An electron in a layer with an electric field and a Robin wall: Temple and Lehmann bounds

In effective atomic units, H = −½ d²/dz² + ½z acts in the 1D continuum region 0 < z < 4, with ψ = 0 at z = 0 and ∂ψ/∂z = −ψ at z = 4. The electric force is 0.5, towards the left wall. Enclose E, the lowest level.

Bounds, including intermediate ones, are rounded outwards (lower ones down, upper ones up). Gaps and percentages come from the printed numbers.

If E < ρ ≤ E₂, the second level, then (H − E)(H − ρ) ≥ 0. That gives Temple's E ≥ ⟨H⟩ − variance/(ρ − ⟨H⟩) whenever ⟨H⟩ < ρ. Since ½z ≥ 0, and the second level without it is at least 0.8958, E₂ ≥ 0.8958. For a higher floor, a polynomial with one node whose local energy Hψ/ψ is proved to exceed 2.078 shows that E₂ does too. Rounding down, take ρ = 2.07.

Put z = 4x and write ψ = f(x). On 0 < x < 1,
  Hf = [−f″ + 64x f]/32.
The measure is dx, and f needs f(0) = 0 and f′(1) = −4f(1). The first three basis functions are
  f₁ = 6x − 5x²,  Hf₁ = 5/16 + 12x² − 10x³
  f₂ = 7x² − 6x³,  Hf₂ = −7/16 + (9/8)x + 14x³ − 12x⁴
  f₃ = 8x³ − 7x⁴,  Hf₃ = −(3/2)x + (21/8)x² + 16x⁴ − 14x⁵
i, j | ⟨fᵢ, fⱼ⟩ | ⟨fᵢ, Hfⱼ⟩ | ⟨Hfᵢ, Hfⱼ⟩
1, 1 | 2 | 11/4 | 36923/8960
1, 2 | 13/10 | 2201/1120 | 2939/896
2, 2 | 33/35 | 127/80 | 3787/1280
1, 3 | 14/15 | 169/112 | 109631/40320
2, 3 | 61/84 | 157/120 | 30019/11520
3, 3 | 37/63 | 409/360 | 15425/6336

Alone, f₁ has ⟨H⟩ = 11/8 ≈ 1.3750 and variance 0.1698. Subtracting 0.1698/0.695 ≈ 0.2443 gives E ≥ 1.130.
The 2×2 secular equation 245504ε² − 825888ε + 631839 = 0 has roots 1.1765 and 2.1876 (rounded up), so E ≤ 1.1765. Lehmann's vector, which maximizes the Temple bound, is near
  f = 2f₁ − f₂ = 12x − 17x² + 6x³,
  Hf = 17/16 − (9/8)x + 24x² − 34x³ + 12x⁴,
with ⟨H⟩ = 2647/2096 ≈ 1.263 and variance 0.09409. Subtracting 0.09409/0.807 ≈ 0.117 gives E ≥ 1.146.
The 3×3 secular equation 72704ε³ − 490752ε² + 1008688ε − 625603 = 0 has roots 1.1750, 2.1191 and 3.4560 (rounded up), so E ≤ 1.1750. Lehmann's vector is near
  f = 3f₁ + 2f₂ − 3f₃ = 18x − x² − 36x³ + 21x⁴,
  Hf = 1/16 + (27/4)x + (225/8)x² − 2x³ − 72x⁴ + 42x⁵,
with ⟨H⟩ = 6173/4800 ≈ 1.2860 and variance 0.09505. Subtracting 0.09505/0.784 ≈ 0.1212 gives E ≥ 1.164.

More polynomials close the gap, which is given relative to Δ = E₂ − E ≈ 0.911:
functions | Ritz upper | Temple with Ritz's vector | Lehmann lower | gap/Δ | seconds
1 | 1.38 | 1.13 | 1.13 | 0.27 | 0.001
2 | 1.177 | 1.103 | 1.146 | 0.034 | 0.003
3 | 1.175 | 1.084 | 1.164 | 0.012 | 0.004
4 | 1.1686 | 1.1539 | 1.1667 | 0.0021 | 0.004
6 | 1.16743 | 1.16704 | 1.16729 | 1.5e-4 | 0.008
8 | 1.167414866 | 1.167414717 | 1.167414798 | 7.5e-8 | 0.01

The lower bound that each floor gives, with three functions:
floor | ρ | Lehmann
potential's minimum | 0.8958 | no bound
local energy | 2.078 | 1.1661
At ρ = 2.07, raising the lower bound from 1.164 to 1.167414798 closes 31% of the 3-function gap.

The lowest level of H + gz is concave in g, with slope ⟨z⟩. Local-energy bounds put it above 1.18298 at g = 0.01, above 1.15174 at g = −0.01 and below 1.16742 at g = 0. The two chords give 1.556 ≤ ⟨z⟩ ≤ 1.568.